Delsarte–Yudin bounds for 40 particles on the sphere S² with the long-range repulsion −r

N = 40 classical particles lie on the unit sphere in ℝ³, and r is the chord between two. The energy E sums −r over all 780 pairs, and E₀ is its minimum.

Bounds are rounded outwards (lower ones down, upper ones up). Gaps come from the printed bounds, and shares of the gap are rounded so that they add up.

With t = x·y = 1 − r²/2, a pair has f(t) = −(2 − 2t)^(1/2). The zonal polynomials of S² are P₁ = t, P₂ = (3t² − 1)/2, P₃ = (5t³ − 3t)/2, P₄ = (35t⁴ − 30t² + 3)/8, P₅ = (63t⁵ − 70t³ + 15t)/8, P₆ = (231t⁶ − 315t⁴ + 105t² − 5)/16, P₇ = (429t⁷ − 693t⁵ + 315t³ − 35t)/16, … By the addition theorem, each structure factor S_k = 1 + (1/20) Σ_pairs P_k(t) is a sum of squares. For h = Σ c_k P_k,
E = 800 c₀ − 20 h(1) + Σ_pairs (f − h) + 20 Σ_(k≥1) c_k S_k,
so E₀ ≥ 800 c₀ − 20 h(1) if h ≤ f and c₁, c₂, … ≥ 0.

Where should h touch f? The uniform moments are ⟨t^j⟩ = 0, 1/3, 0, 1/5, 0, 1/7, 0, 1/9, 0, … If S₁ to S_m vanished, a particle's 39 partners would have Σ t^j = 40⟨t^j⟩ − 1 = −1, 37/3, −1, 7, −1, 33/7, −1, 31/9, −1, … up to j = m. Rule m, the Gauss or Radau quadrature for these sums, puts w partners at each root t of a polynomial. As f's derivatives are nonnegative, its Hermite interpolant there is an h ≤ f. Each has c_k ≥ 0, and proves E₀ ≥ 20 Σ w f. The last column is the rule's own 1 + Σ w P_(m+1)(t), which no real configuration can make negative. The table skips some m, and its entries are calculated from the unrounded t and w.
m | polynomial | t (w) | f(t) | lower bound | S_(m+1)
1 | 39t + 1 | −1/39 (39) | −1.432 | −1117.2 | −18
2 | (t + 1)(57t − 17) | −1 (9.73), 0.298 (29.27) | −2.000, −1.185 | −1082.8 | −20
3 | 54t² + 3t − 17 | −0.590 (19.43), 0.534 (19.57) | −1.783, −0.9654 | −1070.67 | −13
4 | (t + 1)(85t² − 28t − 17) | −1 (4.31), −0.312 (19.87), 0.641 (14.82) | −2.000, −1.620, −0.8470 | −1067.13 | −14
6 | (t + 1)(49t³ − 15t² − 21t + 3) | −1 (2.4), −0.592 (12.64), 0.136 (14.98), 0.763 (8.98) | −2.000, −1.784, −1.315, −0.6888 | −1064.685 | −10
7 | 42t⁴ + 7t³ − 33t² − 3t + 3 | −0.868 (6.62), −0.372 (12.44), 0.279 (12.56), 0.794 (7.38) | −1.933, −1.656, −1.201, −0.6423 | −1064.330 | −7.3
8 | (t + 1)(63t⁴ − 14t³ − 42t² + 6t + 3) | −1 (1.5), −0.738 (8.38), −0.217 (11.77), 0.367 (10.87), 0.810 (6.48) | −2.000, −1.864, −1.560, −1.125, −0.6158 | −1064.1930 | −6.1
9 | 189t⁵ + 63t⁴ − 182t³ − 42t² + 33t + 3 | −0.915 (4.29), −0.581 (8.74), −0.085 (10.59), 0.428 (9.45), 0.820 (5.93) | −1.957, −1.778, −1.473, −1.070, −0.6002 | −1064.1367 | −2.8
10 | (t + 1)(231t⁵ + 21t⁴ − 210t³ − 14t² + 35t + 1) | −1 (0.89), −0.840 (5.25), −0.493 (8.42), −0.028 (9.79), 0.448 (8.87), 0.822 (5.78) | −2.000, −1.918, −1.728, −1.434, −1.051, −0.5962 | −1064.1258 | 2.2
At m = 11, 462t⁶ + 693t⁵ − 315t⁴ − 630t³ + 105t + 5 has a root outside (−1, 1). Rule 10 has S₁₂ = 11, S₁₃ = −2.4, S₁₄ = −2.2, S₁₅ = 0.55, S₁₆ = 0.40.

For an explicit h of degree 6, round the nodes to −1, −0.6, −0.6, 0.1, 0.1, 0.8, 0.8 (doubled where h is tangent). Calculated unrounded and shown to 6 decimals, f's divided differences are
order 0: −2, −1.788854, −1.788854, −1.341641, −1.341641, −0.632456, −0.632456
order 1: 0.527864, 0.559017, 0.638877, 0.745356, 1.013122, 1.581139
order 2: 0.077882, 0.114085, 0.152113, 0.382523, 0.811453
order 3: 0.032912, 0.054326, 0.164578, 0.612758
order 4: 0.019468, 0.078751, 0.320128
order 5: 0.032935, 0.172412
order 6: 0.077487
h = −2 + 0.527864(t + 1) + 0.077882(t + 1)(t + 0.6) + 0.032912(t + 1)(t + 0.6)² + 0.019468(t + 1)(t + 0.6)²(t − 0.1) + 0.032935(t + 1)(t + 0.6)²(t − 0.1)² + 0.077487(t + 1)(t + 0.6)²(t − 0.1)²(t − 0.8)
= −1.414364 + 0.709707t + 0.169971t² + 0.046387t³ + 0.048919t⁴ + 0.12592t⁵ + 0.077487t⁶
= −1.336853 + 0.791505 P₁ + 0.178166 P₂ + 0.074519 P₃ + 0.035333 P₄ + 0.01599 P₅ + 0.005367 P₆.
Here f − h = (t + 1)(t + 0.6)²(t − 0.1)²(t − 0.8)² f⁽⁷⁾(ξ)/5040 ≥ 0, h(1) = −0.235973 and E₀ ≥ −1064.77.

Rule 10 violates S₁₃ ≥ 0. Linear programs go further, with h ≤ f proved in interval arithmetic.
degree | k > 10 held at S_k ≈ 0 | nearest shells t (w) with w ≥ 0.01, uncertified | lower bound | next S_k ≤ −0.002 (k ≤ 30) | seconds
13 | 13 | −0.023 (9.68), 0.449 (8.83), 0.822 (5.77) | −1064.1254 | S₁₄ = −4.6 | 0.06
14 | 13, 14 | 0.002 (8.8), 0.454 (8.66), 0.823 (5.75) | −1064.1243 | S₁₅ = −4.3 | 0.06
15 | 13, 14, 15 | 0.074 (5.8), 0.461 (8.33), 0.823 (5.71) | −1064.1230 | S₁₆ = −4.3 | 0.05
16 | 13, 14, 15, 16 | 0.2 (3.42), 0.472 (7.64), 0.824 (5.68) | −1064.1217 | S₁₇ = −3.7 | 0.05
30 | 13, 14, 15, 16, 17, 18, 19, 22, 25, 26, 27, 30 | 0.362 (4.87), 0.511 (4.7), 0.824 (5.61) | −1064.1200 | – | 0.1

The best of 1000 numerical descents has, numerically, the point group Td, 4 kinds of site (12 + 12 + 12 + 4) and the Delaunay coordinations 5 (×12), 6 (×28), with t from −0.993 to 0.849. Its verified energy gives −1064.1200 ≤ E₀ ≤ −1064.1042. Random positions average −1040.00, so the correlation energy (the amount that the upper bound saves) is 24.10. Relative to the correlation energy, the gap is 220% at degree 1, 78% at 2, 27% at 3, 13% at 4, 2.4% at 6, 0.94% at 7, 0.37% at 8, 0.13% at 9, 0.090% at 10, 0.088% at 13, 0.083% at 14, 0.078% at 15, 0.073% at 16 and 0.066% at 30.

Of the remaining gap of 0.0158, Σ (f − h) supplies 39.4% (all shares are uncertified, and from unrounded values). Here the trial's pairs are assigned to the relaxed optimum's nearest shell in t, for the first 7 of 12:
r | partners, relaxed | partners, trial | share of gap
0.593 | 5.61 | 5.7 | 38.0%
0.989 | 4.70 | 4.8 | 1.0%
1.129 | 4.87 | 5.1 | 0.3%
1.420 | 7.03 | 6 | 0.1%
1.562 | 3.67 | 5.1 | under 0.1%
1.721 | 2.95 | 1.8 | under 0.1%
1.764 | 3.61 | 4.2 | under 0.1%
The S_k supply 60.6%, with 15.3% from those that the next table leaves out. Forbidding P_k at degree 30 adds the last column to the relative gap. A 0 means zero within the solvers' tolerance.
k | c_k | relaxed S_k | trial S_k | share of gap | loss
1 | 0.795 | 0 | 0 | 0% | 1500%
2 | 0.183 | 0 | 0 | 0% | 183%
6 | 0.0119 | 0 | 0.0090 | 13.6% | 4.1%
8 | 0.00281 | 0 | 0.042 | 15.1% | 0.72%
9 | 0.00106 | 0 | 0.043 | 5.7% | 0.26%
10 | 0.000258 | 0 | 0.081 | 2.7% | 0.024%
11 | 0 | 4.5 | 5.2 | 0% | 0
12 | 0 | 5.5 | 3.9 | 0% | 0
13 | 7.62×10⁻⁵ | 0 | 0.036 | 0.4% | 0.010%
14 | 0.000134 | 0 | 0.46 | 7.8% | 0.012%

No slack term can exceed the gap, so a ground state has every r ≥ 0.32 (by interval bounds on the last f − h; the trial's least is 0.549) and S₁ ≤ 0.0158/(20c₁) ≤ 0.0010, or |Σx| ≤ 0.20.